Weighted clusters for the spin-1 Heisenberg model on the bond-decorated lonsdaleite lattice, J = (1, 0.3)

Spins 1 sit on the infinite lonsdaleite lattice with an extra site on every bond. Its 3D cell has twelve sites (A1 to A4, B1 to B6, C1, C2), and B3(0,1,0) is B3 shifted by (0,1,0) cells. Each cell's 16 bonds form two symmetry classes:
class 1, J₁ = 1: A1–B1, A1–B2, A1–B3(0,1,0), A2–B1, A2–B2(1,0,0), A2–B3, A3–B4, A3–B5(−1,0,0), A3–B6, A4–B4, A4–B5, A4–B6(0,−1,0) (making sheets)
class 2, J₂ = 0.3: A1–C1, A2–C2, A3–C1, A4–C2(0,0,1) (making three-site paths)
H = Σ J Sᵢ·Sⱼ counts each bond once, with ħ = 1. Bound the ground-state energy per site, e.

Bounds are rounded outwards (lower ones down, upper ones up). Unless stated otherwise, gaps and percentages come from the printed numbers.

Let c₁, c₂ be the means of ⟨S·S⟩ over each class. Then e = c₁ + 0.1 c₂. Adding angular momenta shows 3c₁ ≥ −4 on a three-arm star (A1, B1, B2, B3(0,1,0)) and 3c₁ + c₂ ≥ −5 on a four-arm star (A1, B1, B2, C1, B3(0,1,0)). Multiplying by 7/30 and 0.1 and summing gives e ≥ −1.4334.

Any state bounds e from above. These repeat a unit along the given cell vectors, perhaps with commuting or disjoint gates on top, so that interval arithmetic can evaluate them on the infinite lattice.
optimized unit | repeated by | e ≤
twelve unentangled spins | (1,0,0) (0,1,0) (0,0,1) | −1.1 + 10⁻⁶
twelve spins with 16 commuting gates exp(−iθSᶻSᶻ), one a bond, in local axes | (1,0,0) (0,1,0) (0,0,1) | −1.3138
two 10-site and four 1-site clusters | (1,2,0) (1,0,0) (0,0,1) | −1.2793
one 7-site and one 5-site cluster joined by three 3-site gates | (1,0,0) (0,1,0) (0,0,1) | −1.3479

For Anderson's cluster bound, spread one cell's total couplings, 12 for c₁ and 1.2 for c₂, over the matching terms in a cluster, to make an operator W. Averaged over its symmetry copies, ⟨W⟩ = 12e in the ground state, so e ≥ λ/12 for its lowest eigenvalue λ. The weights can be tuned, and other terms added with weights that cancel over equivalent places, since neither changes that average. These are six of 33 clusters tried with tuned weights, each the best trade-off of bound and simplicity in its size range, except V, picked as a weaker contrast:
I, A1 with three of its four neighbours: A1, C1, B2, B3(0,1,0)
II, A1 with its four neighbours: A1, C1, B1, B2, B3(0,1,0)
III, A1 with its four neighbours and two further sites: A1, B1, C1, B2, B3(0,1,0), A2(−1,0,0), A2(0,1,0)
IV, B1 with its two neighbours and five further sites: B1, A2, A1, C1, B2, B3(0,1,0), B3, B2(1,0,0)
V, A1 with its four neighbours and three further sites: A1, C1, B1, B2, B3(0,1,0), A2, A2(−1,0,0), A2(0,1,0)
VI, B1 with its two neighbours and seven further sites: B1, A2, A1, C1, B2, B3(0,1,0), C2, B3, B2(1,0,0), A3

The table has certified lower bounds on e, with the number of free weights in brackets. The gap is from a row's best bound to the best trial state's energy, relative to that energy's magnitude, 1.3479.
cluster | sites | bonds by class | equal weights | tuned weights | added pair terms | added four-site terms | gap | seconds
I | 4 | 2+1 | −1.5630 | none free | none free | none free | 16% | <0.1
II | 5 | 3+1 | −1.4120 | none free | none free | none free | 4.8% | <0.1
III | 7 | 5+1 | −1.5150 | −1.4094 (2) | −1.4081 (10) | −1.4081 (27) | 4.5% | 0.4
IV | 8 | 6+1 | −1.4052 | −1.3944 (3) | −1.3774 (16) | −1.3772 (45) | 2.2% | 8
V | 8 | 6+1 | −1.5427 | −1.4081 (1) | −1.4081 (2) | none free | 4.5% | 0.6
VI | 10 | 6+3 | −1.4195 | −1.3892 (5) | −1.3688 (30)* | not run | 1.6% | 74
A * marks a search that stopped early. On VI, tuned weights close 42% of the gap from −1.4195 and added pair terms 28%.

Number the sites of IV from 1 to 8. Each row's terms share its weight evenly.
for | terms | equal weight | mean in a ground state of that W | tuned weight
c₁ | 1–2 | 2 | −1.214 | 1.7
c₁ | 1–3 | 2 | −1.187 | 3.3
c₁ | 2–7, 2–8 | 4 | −1.370 | 1.8
c₁ | 3–5, 3–6 | 4 | −1.317 | 5.2
c₂ | 3–4 | 1.2 | −1.092 | 1.2
Equal weights let c₁ be −1.370 on 2–7 but −1.187 on the equivalent 1–3. Tuning gives these two terms the weights 0.90 and 3.3, and both means become −1.296 in a mixture of the tuned W's lowest states. For total Sᶻ = 2, 3, 4, 5, 6, W's lowest levels are −16.7324, −16.7324, −16.7324, −13.5060, −9.1656, and no other sector goes below the least of them. With these rounded weights, interval Cholesky factorization proves W ≥ −16.7325, so e ≥ −1.3944.

That optimum still tells apart operators that the lattice makes equivalent. Added terms equalize the sets (a) and (b) in turn, each the best of up to four tried, using four of the 13 further free weights.
set | added terms | mean just before its turn | weight
(a) | S·S on 1–5, 1–6 | 0.945 | 0.81
(a) | S·S on 1–7, 1–8 | 0.919 | −2.59
(a) | S·S on 5–6 | 1.000 | 0.84
(a) | S·S on 7–8 | 1.000 | 0.94
(b) | S·S on 1–4 | 0.924 | −1.25
(b) | S·S on 4–5, 4–6 | 0.953 | 1.25
The five earlier weights are now 1.55, 3.84, 1.4, 5.21, 1.2. With this rounding, W ≥ −16.5372, so e ≥ −1.3781, a gain of 0.0163. With unrounded weights, the two steps bring 89% and 11% of the gain. The table's −1.3774 comes from a separate certificate, with all 16 free weights tuned to seven decimals.

The best lower bound is the table's entry for VI with added pair terms, whose certificate isn't printed. So −1.3688 ≤ e ≤ −1.3479, which is 0.2479 to 0.2688 below the unentangled state's −1.1. Quantum Monte Carlo on 1728 sites at temperature 1/20 gives an uncertified −1.3554 ± 0.0002, 64% of the way from the lower bound to the upper.
uncertified mean | optimum of cluster VI | best trial state | difference × coefficient in e
c₁ | −1.2755 | −1.2548 | 0.0207
c₂ | −0.9309 | −0.9314 | −0.0001
The last column adds up to 0.0206, which differs from cluster VI's gap of 0.0209 as its optimum's means are only approximate.

Retuning cluster IV, without added terms, at other values of J₂ gives these bounds, beside its uncertified means:
J₂ | e ≥ | c₁ | c₂
−0.3 | −1.4027 | −1.31 | 0.97
−0.1 | −1.3391 | −1.31 | 0.94
0.1 | −1.3335 | −1.31 | −0.82
0.5 | −1.4640 | −1.28 | −1.10
0.7 | −1.5401 | −1.26 | −1.18
1.1 | −1.7068 | −1.23 | −1.31
Used as a trial state at another J₂, the original ground state has energy e + ((1/3)c₂)(J₂ − 0.3), which can't be below that row's bound. Since e ≤ −1.3479, J₂ = 1.1 gives c₂ ≥ (−1.7068 + 1.3479)/(4/15) ≥ −1.346 and J₂ = 0.1 gives c₂ ≤ (−1.3335 + 1.3479)/(−1/15) ≤ −0.216.